A quantum dot of 13 unit cubes in two layers

Layer 1:
A B C ·
D E F G

Layer 2:
H I · ·
J K L M

Layers are stacked along z, with x to the right and y up the page. Bound the lowest eigenvalue λ of the continuum −∇² in the union of A to M, with ψ = 0 on its surface. Is the seven-point finite-difference eigenvalue a bound here?

Bounds are rounded outwards (lower ones down, upper ones up). Gaps come from the printed bounds.

Enlarging the dot lowers λ, so the enclosing 4×2×2 box gives λ ≥ π²(1/16 + 1/4 + 1/4) ≥ 5.551. The ball of the same volume 13, with a radius just under 1.4587, lies lower too (Faber–Krahn), so λ ≥ π²/1.4587² ≥ 4.638. Along a wall-to-wall chord of length ℓ, the kinetic energy is at least π²/ℓ² per unit probability. Summed over the axis-parallel chords through a point, 1/ℓ² is 1/16 + 1/4 + 1/4 = 9/16 in D, E, F, J and K; 1/9 + 1/4 + 1/4 = 11/18 in A and B; 1/4 + 1/4 + 1/4 = 3/4 in H and I; 1/16 + 1/4 + 1 = 21/16 in G, L and M; 1/9 + 1/4 + 1 = 49/36 in C. So λ ≥ 9π²/16 ≥ 5.551.

A plane section, which costs at least its own lowest level (certified separately), can replace two of the chords. Each cube then pays for its section and for the chord normal to it.

normal | sections and their lower bounds | a cheapest cube | λ ≥
x | ADHJ, BEIK 4.93; CFL 9.58; GM 12.33 | D: 4.93 + π²/16 | 5.54
y | DEFGJKLM 3.08; ABCHI 4.69 | D: 3.08 + π²/4 | 5.54
z | ABCDEFG 3.49; HIJKLM 4.69 | A: 3.49 + π²/4 | 5.95

The inscribed 2×2×2 box ABDEHIJK gives λ ≤ 3π²/4 ≤ 7.403. A better trial state mixes the normalized ground states of three boxes, each extended by zero: u₁ on ABDEHIJK (2×2×2, level 7.403), u₂ on DEFGJKLM (4×1×2, level 12.96) and u₃ on ABCDEF (3×2×1, level 13.44). Where they overlap, (∫uᵢuⱼ, ∫∇uᵢ·∇uⱼ) is (0.360, 2.00) for u₁u₂; (0.486, 2.94) for u₁u₃; (0.321, 1.79) for u₂u₃. These are rounded to the safe side, and ψ = 10u₁ + u₂ + u₃ has ∫ψ² ≥ 119.562 and ∫|∇ψ|² ≤ 869.08, so λ ≤ 7.269.

Hersch's method gives each shared face its own number p, and adds p∫ψ² over that face to the energy on one side and −p∫ψ² on the other, which changes nothing in total. Each cube then separates into intervals with these Robin coefficients at their ends (∞ at walls), and λ is at least the lowest cube's level. The table gives each interval's two coefficients and its ground state, with rounded constants and coordinates measured within the cube, and adds up the exact levels, each rounded down.

cube | x ends: ground state | y | z | level ≥
A | (∞, −0.28): sin(1.37x) | (0, ∞): cos(πy/2) | (∞, −0.04): sin(1.54z) | 1.87 + 2.46 + 2.38 = 6.71
B | (0.28, 1.87): sin(1.22(1−x) + 0.58) | (−0.14, ∞): sin(1.48(1−y)) | (∞, 0.32): sin(1.75z) | 1.48 + 2.17 + 3.06 = 6.71
C | (−1.87, ∞): sinh(1.76(1−x)) | (−1.01, ∞): sinh(0.173(1−y)) | (∞, ∞): sin(πz) | −3.11 − 0.04 + 9.86 = 6.71
D | (∞, −0.31): sin(1.34x) | (∞, 0): sin(πy/2) | (∞, 0): sin(πz/2) | 1.80 + 2.46 + 2.46 = 6.72
E | (0.31, 1.26): cos(1.12x − 0.27) | (∞, 0.14): sin(1.66y) | (∞, 0.14): sin(1.66z) | 1.24 + 2.73 + 2.73 = 6.70
F | (−1.26, 2.69): sinh(1.17(1−x) + 0.46) | (∞, 1.01): sin(2.03y) | (∞, 0.89): sin(1.99z) | −1.37 + 4.12 + 3.96 = 6.71
G | (−2.69, ∞): sinh(2.66(1−x)) | (∞, ∞): sin(πy) | (∞, 0.89): sin(1.99z) | −7.10 + 9.86 + 3.96 = 6.72
H | (∞, −0.38): sin(1.28x) | (0.04, ∞): sin(1.60(1−y)) | (0.04, ∞): sin(1.60(1−z)) | 1.64 + 2.54 + 2.54 = 6.72
I | (0.38, ∞): sin(1.78(1−x)) | (−0.32, ∞): sin(1.34(1−y)) | (−0.32, ∞): sin(1.34(1−z)) | 3.17 + 1.78 + 1.78 = 6.73
J | (∞, −0.28): sin(1.37x) | (∞, −0.04): sin(1.54y) | (0, ∞): cos(πz/2) | 1.87 + 2.38 + 2.46 = 6.71
K | (0.28, 1.86): sin(1.22(1−x) + 0.58) | (∞, 0.32): sin(1.75y) | (−0.14, ∞): sin(1.48(1−z)) | 1.48 + 3.06 + 2.17 = 6.71
L | (−1.86, 1.95): sinh(1.86(1−x) + 1.9) | (∞, ∞): sin(πy) | (−0.89, ∞): sin(0.568(1−z)) | −3.46 + 9.86 + 0.32 = 6.72
M | (−1.95, ∞): sinh(1.86(1−x)) | (∞, ∞): sin(πy) | (−0.89, ∞): sin(0.568(1−z)) | −3.45 + 9.86 + 0.32 = 6.73

Hence λ ≥ 6.70, set by E, which beats the planes' 5.95. Subdividing tightens this. Each row below uses the optimal p on its grid for the lower bound, and Rayleigh–Ritz with piecewise triquadratic functions for the upper one. Graded parts grow as 1:3:5 from both ends.

parts per side | numbers p | functions | lower | upper | gap/upper | time
1 | 20 | 43 | 6.73 | 7.05 | 4.5% | 8 ms
2 equal | 236 | 559 | 6.80 | 6.96 | 2.3% | 30 ms
4 equal | 2192 | 5503 | 6.868 | 6.942 | 1.1% | 0.5 s
4 graded | 2192 | 5503 | 6.887 | 6.937 | 0.72% | 0.6 s
6 graded | 7740 | 19823 | 6.908 | 6.934 | 0.37% | 4.9 s

On a box, the seven-point Laplacian always underestimates λ. On this region it gives, in floating point:

spacing | inner points | eigenvalue | verdict
1/2 | 43 | 6.788 | too low
1/3 | 203 | 6.906 | too low
1/4 | 559 | 6.936 | too high
1/6 | 2171 | 6.948 | too high
1/8 | 5503 | 6.948 | too high

It errs on both sides, so it is no bound of either kind.